A random-field ferromagnet on the square lattice, repeating every 24 sites

The infinite square lattice consists of the integer points (x, y), with metric R² = x² + y². Spins σ = ±1 have H = −Σ J σσ′ − Σ η σ, with bonds on the pairs at R² = 1. The couplings have periods (6,0) and (0,4). Counting x from 0 along each row, the rows y = 0 to 3 of a cell are abcdef, ghijkl, mnopqr, stuvwx. Two letters name a bond, which may cross into the next cell. Unless listed, J = 1 and η = 0.

Sample 1: η = −1 on e, u; η = 1 on h; η = −2 on a, i, m, p; η = 2 on f; η = −3 on d, g, j, o; η = 3 on c, n, q; η = −4 on k, r, t; η = 4 on s, v, w.
Sample 2: η = 1 on c; η = −3 on f, i, l; η = −4 on e, n; η = 4 on h, j.
Sample 3: η = 1 on c; η = −2 on e, f, k, t; η = 2 on d, i; η = −3 on w; η = 3 on r; η = −4 on n, x; η = 4 on o, u.
Sample 4: η = −1 on g, t; η = 1 on a, s; η = −2 on i, j, m, x; η = 2 on d; η = −3 on k, l, p; η = 3 on h, o; η = −4 on b, e, r; η = 4 on w.

Bound each sample's ground-state energy per cell, E₀, over all configurations of the infinite lattice.

Per cell, E = −S + 2W, where S is the sum of the strengths |J| and |η|, and W is that sum over the broken (positive) terms. A path of bonds between opposite fields, written [a…b], must break a bond or an end's field. If such paths are weighted so that those through each term add to at most its strength, their total weight is at most W. Those tried here repeat no letter and have at most 6 terms.

Sample 1 has S = 106. Its shortest candidates have 3 terms ([af], [as], [cd], [ci], [cu], [dv], [ef], [ew], [gh], [hi], [kq], [mn], [ms], [no], [nt], [pq], [pv], [qr], [st], [uv]), and the best weights give W ≥ 17. Breaking af, as, cd, ci, dv, kq, mn, ms, no, nt, pq, pv, qr, st, e, h, u in every cell (a single letter is a field) would pay for these, but gives [abc] no break. Allowing up to 4, 5 terms (79, 231 candidates) gives 20, 21.
The certificate puts weight 1 on [as], [ci], [cu], [cd], [dv], [ef], [hi], [kq], [ms], [mn], [nt], [no], [pv], [pq], [qr], [st], [dew], [flr], [ouv], [rxs], [afxw]. So E₀ ≥ −106 + 2·21 = −64.
Setting σ = +1 only on q, s, v, w breaks as, dv, ew, kq, ms, pq, pv, qr, st, sx, uv, wx, c, f, h, n, so W = 21 and E₀ = −64. The shortest paths proved 81% of W.

Sample 2 has S = 74. Its shortest candidates have 3 terms ([ci], [hi], [hn], [ij]), and the best weights give W ≥ 4. Breaking ci, hi, hn, ij in every cell would pay for these, but gives [cde] no break. Allowing up to 4, 5 terms (9, 36 candidates) gives 7, 9.
The certificate puts weight 1 on [ci], [hn], [hi], [ij], [ekj], [edj], [hgl], [fabh], [jpon]. So E₀ ≥ −74 + 2·9 = −56.
Setting σ = +1 only on j breaks dj, ij, jk, jp, c, h, so W = 9 and E₀ = −56. The shortest paths proved 44% of W.

Sample 3 has S = 83. Its shortest candidates have 3 terms ([de], [no], [rx], [tu]), and the best weights give W ≥ 4. Breaking de, no, rx, tu in every cell would pay for these, but gives [cbt] no break. Allowing up to 4, 5 terms (27, 85 candidates) gives 10, 11.
The certificate puts weight 1 on [de], [no], [rx], [tu], [cbt], [flr], [ijk], [ihn], [kqr], [uvw], [opqw]. So E₀ ≥ −83 + 2·11 = −61.
Setting σ = +1 only on c, d, i, j, o, p, u, v breaks bc, de, hi, jk, no, pq, tu, vw, r, so W = 11 and E₀ = −61. The shortest paths proved 36% of W.

Sample 4 has S = 93. Its shortest candidates have 3 terms ([ab], [ag], [bh], [de], [dj], [ew], [gh], [hi], [io], [ms], [op], [st], [sx], [wx]), and the best weights give W ≥ 11. Breaking bh, de, dj, ew, hi, io, op, wx, a, g, s in every cell would pay for these, but gives [bcd] no break. Allowing up to 4 terms (53 candidates) gives 14.
The certificate puts weight 1 on [ab], [bh], [dj], [de], [ew], [gh], [hi], [io], [op], [sx], [wx], [out], [pvw], [rqw]. So E₀ ≥ −93 + 2·14 = −65.
Setting σ = −1 on the whole cell breaks a, d, h, o, s, w, so W = 14 and E₀ = −65. The shortest paths proved 79% of W.

All this took 0.2 s, with the cell's paths already listed.